Casimir bounds for Cr₈Cu₄ as a cubane inside an eight-membered ring

Sites 1, 2, 3, 4 are Cu²⁺ (s = 1/2); sites 5…12 are Cr³⁺ (s = 3/2). H = Σ J Sᵢ·Sⱼ over 26 bonds (model values, cm⁻¹):
J = 30 on 1–2, 1–3, 1–4, 2–3, 2–4, 3–4
J = 20 on 1–5, 2–7, 3–9, 4–11
J = 12 on 5–6, 5–12, 6–7, 7–8, 8–9, 9–10, 10–11, 11–12
J = 10 on 1–6, 1–12, 2–6, 2–8, 3–8, 3–10, 4–10, 4–12
Bound E₀, the lowest of its 1,048,576 energies, by splitting H into solvable pieces.

Bounds are rounded outwards (lower ones down, upper ones up). Gaps, the slack and its shares come from the printed numbers.

If H is a sum of pieces, E₀ is at least the sum of their lowest eigenvalues. S(A) sums the spins on the sites A, so S(A)² = Σ s(s+1) + 2Σ Sᵢ·Sⱼ. Two such spins of sizes a and b, coupled to c (written a ⊗ b → c), have S(A)·S(B) = [c(c+1) − a(a+1) − b(b+1)]/2. Images are under the 8 symmetries generated by (2 4)(6 12)(7 11)(8 10) and (1 2)(3 4)(5 7)(8 12)(9 11).

Minimizing each bond, E₀ ≥ −6×30×(1/2)×(1/2 + 1) − 4×20×(1/2)×(3/2 + 1) − 8×10×(1/2)×(3/2 + 1) − 8×12×(3/2)×(3/2 + 1) = −695. That would need S₁·S(2…6,12) = −3×0.75 − 3×1.25 = −6, below its minimum −3.5.

A star is a site with some of its neighbours. A linear program shares the couplings among stars:
  5 S₁·S(2…6,12) ≥ −5×(1/2)×(6 + 1) = −17.5; likewise S₂·S(1,3,4,6,7,8), S₃·S(1,2,4,8,9,10) and S₄·S(1,2,3,10,11,12)
  5 S₁·S(2…6) ≥ −5×(1/2)×(9/2 + 1) = −13.75 [8 images]
  5 S₅·S(1,6,12) ≥ −5×(3/2)×(7/2 + 1) = −33.75; likewise S₇·S(2,6,8), S₉·S(3,8,10) and S₁₁·S(4,10,12)
  7 S₆·S(5,7) ≥ −7×(3/2)×(3 + 1) = −42; likewise S₈·S(7,9), S₁₀·S(9,11) and S₁₂·S(5,11)
Pairs in several pieces get their full J: 6×5 = 30 on 1–2, 1–3; 4×5 = 20 on 1–5; 2×5 = 10 on 1–6; 7 + 5 = 12 on 5–6 (and pairs equivalent by symmetry). So E₀ ≥ −4×17.5 − 8×13.75 − 4×33.75 − 4×42 = −483. No weights do better: ⟨Sᵢ·Sⱼ⟩ = −0.25 on 1–2; −0.75 on 1–3, 1–5, 1–6; −3 on 5–6 (and images) obeys all such inequalities at this energy. But it makes S(1,2,3,4)² = 3 + 2×(−4×0.25 − 2×0.75) = −2, below its minimum 0.

Adding triangles and tetrahedra:
  15 S(1,2,3,4)² ≥ 0
  5 S(1,5,6)² ≥ 5×(1/2)×(3/2) = 3.75 [8 images]
  2 S₅·S(6,12) ≥ −2×(3/2)×(3 + 1) = −12; likewise S₇·S(6,8), S₉·S(8,10) and S₁₁·S(10,12)
Pairs in several pieces get their full J: 2×10 = 20 on 1–5; 10 + 2 = 12 on 5–6 (and pairs equivalent by symmetry). Subtract the squares' s(s+1) terms, 100×0.75 + 80×3.75 = 375. So E₀ ≥ 8×3.75 − 4×12 − 375 = −393. Bicliques such as S(1,2)·S(3,4,6) gain nothing.

S(A)², S(B)² and S(A)·S(B) commute, so mixed pieces are solvable too, bonded or not:
  (10/49) S₆·S(1,2,3,4) + (723/196) S(1,2,3,4)² is least at 3/2 ⊗ 0 → 3/2: (10/49)×0 + (723/196)×0 = 0 [4 images]
  −(8/49) S₆·S(1,3,4,12) + (3/49) S(1,3,4,12)² is least at 3/2 ⊗ 2 → 7/2: −(8/49)×3 + (3/49)×6 = −6/49 [8 images]
  8 S(1,5)·S(6,12) + 8 S(1,5)² − (34/49) S(6,12)² is least at 2 ⊗ 3 → 1: 8×(−8) + 8×6 − (34/49)×12 = −1192/49 [4 images]
  4 S₅·S(1,6,12) + (6/7) S(1,6,12)² is least at 3/2 ⊗ 7/2 → 2: 4×(−27/4) + (6/7)×(63/4) = −27/2 [4 images]
Pairs in several pieces get their full J: 4×723/98 + 4×6/49 = 30 on 1–2, 1–3; 16 + 4 = 20 on 1–5; 8 + 12/7 + 10/49 + 2×6/49 − 8/49 = 10 on 1–6; 10/49 + 6/49 − 2×8/49 = 0 on 1–8; 8 + 4 = 12 on 5–6; 12/7 − 2×8/49 − 68/49 = 0 on 6–8 (and pairs equivalent by symmetry). Subtract the squares' s(s+1) terms, (1656/49)×(15/4) + (4700/49)×(3/4) = 9735/49. So E₀ ≥ −8×6/49 − 4×1192/49 − 4×27/2 − 9735/49 = −17197/49.

Any state's mean energy bounds E₀ from above. A collinear state with 2, 3, 5, 7, 9, 11 down frustrates 1–4, 1–6, 1–12, 2–3, 2–7, 3–9, 4–10, 4–12 and gives −8×27 − 2×15 − 8×7.5 + 6×7.5 + 2×15 = −231. In a coupled state Sᵢ acts as gᵢS(A) (projection theorem), with g = 1 at first. Joining A to B adds the energy K times the product S(A)·S(B), where K = Σ J gᵢgⱼ over the bonds between them:
  Align S(6,12) to 3: g = 1/2.
  Align S(7,9) to 3: g = 1/2.
  S(7,9) with S₈, 3 ⊗ 3/2 → 3/2: product (3.75 − 12 − 3.75)/2 = −6, K = 2×12×(1/2) = 12, energy −72; g scales by (12 − 6)/3.75 = 8/5 and −3/5.
  S(7,8,9) with S₁₁, 3/2 ⊗ 3/2 → 3: product (12 − 3.75 − 3.75)/2 = 2.25, K = 0, energy 0; g scales by 1/2 and 1/2.
  S₂ with S₃, 1/2 ⊗ 1/2 → 0: product (0 − 0.75 − 0.75)/2 = −0.75, K = 30, energy −22.5.
  S₅ with S(6,12), 3/2 ⊗ 3 → 3/2: product (3.75 − 3.75 − 12)/2 = −6, K = 2×12×(1/2) = 12, energy −72; g scales by (3.75 − 6)/3.75 = −3/5 and 8/5.
  S₁ with S₄, 1/2 ⊗ 1/2 → 0: product (0 − 0.75 − 0.75)/2 = −0.75, K = 30, energy −22.5.
  S(5,6,12) with S(7,8,9,11), 3/2 ⊗ 3 → 3/2: product (3.75 − 3.75 − 12)/2 = −6, K = 12×(2/5)×(4/5) + 12×(1/2)×(4/5) = 8.64, energy −51.84; g scales by (3.75 − 6)/3.75 = −3/5 and 8/5.
  S(5…9,11,12) with S₁₀, 3/2 ⊗ 3/2 → 0: product (0 − 3.75 − 3.75)/2 = −3.75, K = 12×(16/25) + 12×(4/5) = 17.28, energy −64.8.
So E₀ ≤ −2×72 − 2×22.5 − 51.84 − 64.8 = −305.64, with S = 0.

method | certified E₀ | relative gap to −329.25
26 bonds | ≥ −695.00 | 111%
+ 288 stars | ≥ −483.00 | 47%
+ 17 triangles and tetrahedra | ≥ −393.00 | 19%
+ 27 bicliques | ≥ −393.00 | 19%
20 pieces as above | ≥ −350.96 | 6.6%
best mixed pieces found on pairs, ≤ 6 connected sites, stars or bicliques (0.3 s) | ≥ −350.91 | 6.6%
SDP, ⟨O†O⟩ ≥ 0 for O linear in the spins (13 moments, <0.1 s) | ≥ −429.36 | 30%
SDP, O quadratic (292 moments, 0.3 s) | ≥ −335.86 | 2.0%
collinear | ≤ −231.00 | 30%
coupled | ≤ −305.64 | 7.2%
matrix-product state (80 multiplets kept, S = 0, 1 s) | ≤ −329.25 | 0

Uncertified ⟨Sᵢ·Sⱼ⟩, averaged over images, in the matrix-product state (coupled state in brackets): −0.45 (−0.38) on 1–2, 0.22 (0.00) on 1–3, −0.18 (0.00) on 1–5, −0.06 (0.00) on 1–6, −2.80 (−2.72) on 5–6. The last split's slack, −329.25 + 350.96 = 21.71, divides among its pieces by how far their means in that state (from unrounded correlations) exceed their minima:
piece | mean | minimum | share with images
8 S(1,5)·S(6,12) + 8 S(1,5)² − (34/49) S(6,12)² | −20.68 | −1192/49 | 67%
(10/49) S₆·S(1,2,3,4) + (723/196) S(1,2,3,4)² | 1.02 | 0 | 19%
4 S₅·S(1,6,12) + (6/7) S(1,6,12)² | −12.92 | −13.5 | 11%
−(8/49) S₆·S(1,3,4,12) + (3/49) S(1,3,4,12)² | −0.03 | −6/49 | 3%